What does it cost to align the spins of Rn²⁵⁺?

The radon ion Rn²⁵⁺ has 61 electrons and a fixed nucleus, with H = Σᵢ(−½∇ᵢ² − 86/rᵢ) + W (continuum, nonrelativistic, atomic units), where W sums 1/rᵢⱼ over 1830 pairs. Bound the lowest energy E(S) at total spin S = 1/2, 9/2, 19/2, 29/2, 37/2, 45/2, 51/2, 59/2 and 61/2, and compare it with the ground state's, E₀.

Bounds, including those on the percentage cost of full polarization, are rounded outwards (lower ones down, upper ones up). Gaps and percentages come from the printed numbers.

The Hartree–Fock determinant [Kr] 4d¹⁰ 4f¹⁴ 5s ²S gives E₀ ≤ −21613. A multiplet of spin S or more has a component with 61/2 + S electrons up and 61/2 − S down, which fill levels separately. Without W, shell n holds n² of each at −3698/n²:

S | up, by shell | down, by shell | Σ 1/(2n²) | E(S) ≥
1/2 | 1 + 4 + 9 + 16 + 1 | 1 + 4 + 9 + 16 | 201/50 | −29732
9/2 | 1 + 4 + 9 + 16 + 5 | 1 + 4 + 9 + 12 | 159/40 | −29400
19/2 | 1 + 4 + 9 + 16 + 10 | 1 + 4 + 9 + 7 | 627/160 | −28984
29/2 | 1 + 4 + 9 + 16 + 15 | 1 + 4 + 9 + 2 | 309/80 | −28568
37/2 | 1 + 4 + 9 + 16 + 19 | 1 + 4 + 7 | 848/225 | −27875
45/2 | 1 + 4 + 9 + 16 + 23 | 1 + 4 + 3 | 272/75 | −26823
51/2 | 1 + 4 + 9 + 16 + 25 + 1 | 1 + 4 | 253/72 | −25989
59/2 | 1 + 4 + 9 + 16 + 25 + 5 | 1 | 221/72 | −22702
61/2 | 1 + 4 + 9 + 16 + 25 + 6 | 0 | 31/12 | −19107

This already excludes S = 61/2 for the ground state. Smearing the 61 electrons to Gaussians of width s lowers their repulsion, and their difference from a screening charge (charges q shaped like exp(−r²/a²)) has a positive Coulomb energy. Dropping that square gives Onsager's inequality W ≥ Σᵢu(rᵢ) − D, with u(r) = maxₛ[Σq erf(r/√(a² + s²))/r − 1/(√(2π)s)] and D = ΣΣqq′/√(π(a² + a′²)). That leaves independent electrons, whose lowest levels we add up. In −½∇² − 86/r + u with no condition on the spin, (q, a) = (1.7, 0.017), (6.3, 0.049), (16.8, 0.13), (35.9, 0.34) gives D ≤ 6922.62 and, per electron, the lower bounds 1s² −3258.65, 2s² −581.02, 2p⁶ −563.18, 3s² −161.69, 3p⁶ −152.81, 3d¹⁰ −135.88, 4s² −56.64, 4p⁶ −52.55, 4d¹⁰ −44.85, 4f¹⁴ −34.19, 5s −27.39, so E₀ ≥ −15040.59 − 6922.62 ≥ −21964.

Refitting the screening for each S, and taking a determinant of that spin, brackets each excitation energy:

S | determinant | E(S) ≤ | E(S) ≥ | E(S) − E₀
1/2 | [Kr] 4d¹⁰ 4f¹⁴ 5s | −21613 | −21964 | 0 to 351
9/2 | [Kr] 4d¹⁰ 4f¹⁰ 5s 5p³ 5d | −21578 | −21923 | 0 to 386
19/2 | [Kr] 4d⁸ 4f⁷ 5s 5p³ 5d⁵ 5f | −21489 | −21823 | 0 to 475
29/2 | [Ar] 3d¹⁰ 4s² 4p⁴ 4d⁵ 4f⁷ 5s 5p³ 5d⁵ 5f⁶ | −21328 | −21648 | 0 to 636
37/2 | [Ar] 3d⁸ 4s 4p³ 4d⁵ 4f⁷ 5s 5p³ 5d⁵ 5f⁷ 5g³ | −20982 | −21283 | 330 to 982
45/2 | [Ne] 3s² 3p⁵ 3d⁵ 4s 4p³ 4d⁵ 4f⁷ 5s 5p³ 5d⁵ 5f⁷ 5g⁷ | −20409 | −20686 | 927 to 1555
51/2 | [Ne] 3s 3p³ 3d⁵ 4s 4p³ 4d⁵ 4f⁷ 5s 5p³ 5d⁵ 5f⁷ 5g⁹ 6s | −19916 | −20171 | 1442 to 2048
59/2 | 1s² 2s 2p³ 3s 3p³ 3d⁵ 4s 4p³ 4d⁵ 4f⁷ 5s 5p³ 5d⁵ 5f⁷ 5g⁹ 6s 6p³ 6d | −17482 | −17679 | 3934 to 4482
61/2 | 1s 2s 2p³ 3s 3p³ 3d⁵ 4s 4p³ 4d⁵ 4f⁷ 5s 5p³ 5d⁵ 5f⁷ 5g⁹ 6s 6p³ 6d² | −14136 | −14300 | 7313 to 7828

Here are the certificates for four of these rows. For S = 29/2, (q, a) = (2.5, 0.02), (9.6, 0.067), (23.4, 0.18), (25.2, 0.54) and D ≤ 6229.89 (the unrounded sum of self-energies near 125, 549, 1214, 469 and cross terms near 387, 364, 132, 1320, 502, 1169). For S = 37/2, (q, a) = (2.3, 0.019), (9, 0.062), (22.3, 0.18), (27.1, 0.55) and D ≤ 5940.03 (the unrounded sum of self-energies near 111, 521, 1102, 533 and cross terms near 360, 320, 128, 1190, 497, 1178). For S = 51/2, (q, a) = (2.2, 0.019), (8.8, 0.062), (16.1, 0.19), (33.5, 0.53) and D ≤ 5196.14 (the unrounded sum of self-energies near 102, 498, 544, 845 and cross terms near 337, 209, 157, 800, 623, 1081). For S = 61/2, (q, a) = (2.4, 0.031), (8.6, 0.099), (19.7, 0.26), (29.8, 0.6) and D ≤ 4296.39 (the unrounded sum of self-energies near 74.1, 298, 595, 590 and cross terms near 225, 204, 134, 687, 476, 1013). Lower bounds on the filled levels:

subshell | S = 29/2 | S = 37/2 | S = 51/2 | S = 61/2
1s | 1↑ 1↓ −3276.11 | 1↑ 1↓ −3284.67 | 1↑ 1↓ −3320.24 | 1↑ −3414.48
2s | 1↑ 1↓ −596.49 | 1↑ 1↓ −606.03 | 1↑ 1↓ −634.94 | 1↑ −682.84
2p | 3↑ 3↓ −579.02 | 3↑ 3↓ −588.59 | 3↑ 3↓ −618.84 | 3↑ −673.84
3s | 1↑ 1↓ −175.68 | 1↑ 1↓ −182.17 | 1↑ −199.89 | 1↑ −219.86
3p | 3↑ 3↓ −166.96 | 3↑ 3↓ −173.74 | 3↑ −192.43 | 3↑ −214.44
3d | 5↑ 5↓ −150.23 | 5↑ 3↓ −157.90 | 5↑ −178.91 | 5↑ −203.77
4s | 1↑ 1↓ −66.23 | 1↑ −69.17 | 1↑ −76.37 | 1↑ −84.58
4p | 3↑ 1↓ −62.19 | 3↑ −65.20 | 3↑ −72.69 | 3↑ −81.48
4d | 5↑ −54.64 | 5↑ −57.84 | 5↑ −66.00 | 5↑ −75.43
4f | 7↑ −44.60 | 7↑ −48.12 | 7↑ −57.45 | 7↑ −66.77
5s | 1↑ −30.95 | 1↑ −32.01 | 1↑ −34.38 | 1↑ −37.82
5p | 3↑ −29.11 | 3↑ −30.16 | 3↑ −32.56 | 3↑ −36.14
5d | 5↑ −25.75 | 5↑ −26.81 | 5↑ −29.27 | 5↑ −32.91
5f | 6↑ −21.51 | 7↑ −22.55 | 7↑ −25.01 | 7↑ −28.34
5g | empty | 2↑ −18.23 | 9↑ −19.97 | 9↑ −22.63
6s | empty | 1↑ −18.25 | 1↑ −19.18 | 1↑ −20.54
6p | empty | empty | empty | 3↑ −19.68
6d | empty | empty | empty | 2↑ −18.06

So E(29/2) ≥ −15417.45 − 6229.89 ≥ −21648, E(37/2) ≥ −15342.83 − 5940.03 ≥ −21283, E(51/2) ≥ −14974.11 − 5196.14 ≥ −20171 and E(61/2) ≥ −10002.97 − 4296.39 ≥ −14300. As −21283 > −21613, every ground state of Rn²⁵⁺ has S ≤ 35/2. S = 29/2 is not excluded: its determinant is 285 above the best one, but its gap is 320. Between neighbouring rows the bounds prove E(29/2) < E(37/2), E(37/2) < E(45/2), E(45/2) < E(51/2), E(51/2) < E(59/2) and E(59/2) < E(61/2).

Each gap, split by evaluating the steps in the determinant, against its exchange energy X (uncertified):

S | gap | smearing loss | dropped square | the rest | X | gap/X
1/2 | 351 | 152 | 195 | 4 | 365 | 0.96
9/2 | 345 | 149 | 193 | 3 | 360 | 0.96
19/2 | 334 | 145 | 186 | 3 | 355 | 0.94
29/2 | 320 | 138 | 179 | 3 | 353 | 0.91
37/2 | 301 | 129 | 170 | 2 | 347 | 0.87
45/2 | 277 | 117 | 157 | 3 | 337 | 0.82
51/2 | 255 | 107 | 145 | 3 | 335 | 0.76
59/2 | 197 | 80 | 115 | 2 | 308 | 0.64
61/2 | 164 | 60 | 102 | 2 | 286 | 0.57

From S = 1/2 to 61/2 the antiparallel pairs, which no Fermi hole keeps apart, go from 930 to 0, and the smearing loss from 42% to 21% of X. Full polarization costs between 33.8% and 35.7% of the total binding energy.